Orientation of CNCN in 200 kV/cm

Treat CNCN as a rigid linear rotor with B = 5.217 GHz. A static field of 200 kV/cm acts on its dipole of 0.83 D (B3LYP/def2-TZVPPD). The coupling is 0.5034 GHz per D·kV/cm. In units of B, rounded, with constants dropped and nuclear spin ignored,

H = J² − 16 cos θ,

where θ is the angle between axis and field. The angular momentum J has projection M = 0 on the field. Bound the lowest energy E in this sector, and its ⟨cos θ⟩. All claims are about this model, not about experiment.

Bounds, including derived ones and the tabulated min U and max U, are rounded outwards (lower ones down, upper ones up). Slacks come from the printed numbers.

Put c = cos θ and write the state's θ dependence as f(c). Then H takes f to −(1 − c²)f″ + 2cf′ + (−16c)f. Dropping the derivatives gives E ≥ −16.00, from c = 1. The field-free state f = 1 has ⟨c⟩ = 0 and ⟨c²⟩ = 1/3, so E ≤ 0.00.

For f = exp(∫W dc) the local energy is

U = −16c + 2cW − (1 − c²)(W′ + W²),

and Barta's inequalities put E between its least and greatest values on [−1, 1]. The least is concave in W, so finding a good polynomial W is a convex problem.

W = 2.6 gives U = −6.76 − 10.8c + 6.76c², with minimum −11.074 at c = 0.8.

W = 3.1824 − 0.624c gives U ≈ −9.50367 − 5.66356c + 7.86629c² − 3.97164c³ + 0.38938c⁴, with minima −10.8831 at c = 0.67 and −10.8832 at c = 1.

W = 3.4147 − 1.1151c + 0.272c² gives U ≈ −10.545076 − 2.099136c + 5.213831c² − 5.92085c³ + 3.027061c⁴ − 0.606614c⁵ + 0.073984c⁶, with minima −10.86006 at c = 0.47 and −10.86023 at c = 0.91.

In the table, Ritz's upper bound uses a polynomial f of one degree more than W. Degree 25 gives E ≤ −10.85604887, which is 10.9 below the field-free state's energy. Slack is the distance from min U up to that bound, relative to 10.9. The moments are those of the dual optimum, an uncertified distribution on the lowest points of U.

degree of W | min U | slack | max U | Ritz | ⟨c⟩ | ⟨c²⟩ | time
0 | −11.08 | 2.1% | 11 | −8.2 | 0.824 | 0.679 | 30 ms
1 | −10.884 | 0.26% | 9 | −10.38 | 0.822 | 0.702 | 60 ms
2 | −10.8603 | 0.039% | 7 | −10.803 | 0.823 | 0.705 | 80 ms
3 | −10.85704 | 0.0091% | 5 | −10.8529 | 0.823 | 0.705 | 100 ms
5 | −10.856132 | 0.00076% | 3 | −10.8560469 | 0.823 | 0.705 | 200 ms
7 | −10.856062 | 0.00012% | 0 | −10.85604887 | 0.823 | 0.705 | 400 ms
10 | −10.8560503 | 1.3×10⁻⁵% | −3.4 | −10.85604887 | 0.823 | 0.705 | 500 ms

The state of degree 25 has ⟨c⟩ = 0.823 and ⟨c²⟩ = 0.705. Altogether −10.8560503 ≤ E ≤ −10.85604887, or about −56.64 GHz for CNCN. Barta's lower bound is closer than Ritz's upper one at degree 0, 1, 2 and 3. The constant W = 16/2 would make U flat, and the bound exact, if the cos²θ coupling were W² ≈ 64.0 in place of 0.

E is concave in the coupling x = 16 of cos θ, with slope −⟨cos θ⟩. Lower bounds on either side (each from its own W), with the Ritz bound at x (rounded up), therefore enclose the slope. W of degree 0 gives E ≥ −3.3 at x = 6 and E ≥ −19.6 at 26, so (−3.3 + 10.8)/10 ≤ ⟨cos θ⟩ ≤ (−10.8 + 19.6)/10, or 0.75 ≤ ⟨cos θ⟩ ≤ 0.88. W of degree 1 gives E ≥ −8.45 at x = 13 and E ≥ −13.38 at 19, so (−8.45 + 10.85)/3 ≤ ⟨cos θ⟩ ≤ (−10.85 + 13.38)/3, or 0.800 ≤ ⟨cos θ⟩ ≤ 0.844. W of degree 10 gives E ≥ −10.8313705 at x = 15.97 and E ≥ −10.8807352 at 16.03, so (−10.8313705 + 10.8560488)/0.03 ≤ ⟨cos θ⟩ ≤ (−10.8560488 + 10.8807352)/0.03, or 0.82261 ≤ ⟨cos θ⟩ ≤ 0.82288. The mean dipole of CNCN along the field is between 0.68276 and 0.68300 D.

Gaps and ratios use the printed bounds unless stated. Intermediate decimals and uncertified values are each rounded from full precision. The final lower bound is the table's at degree 10.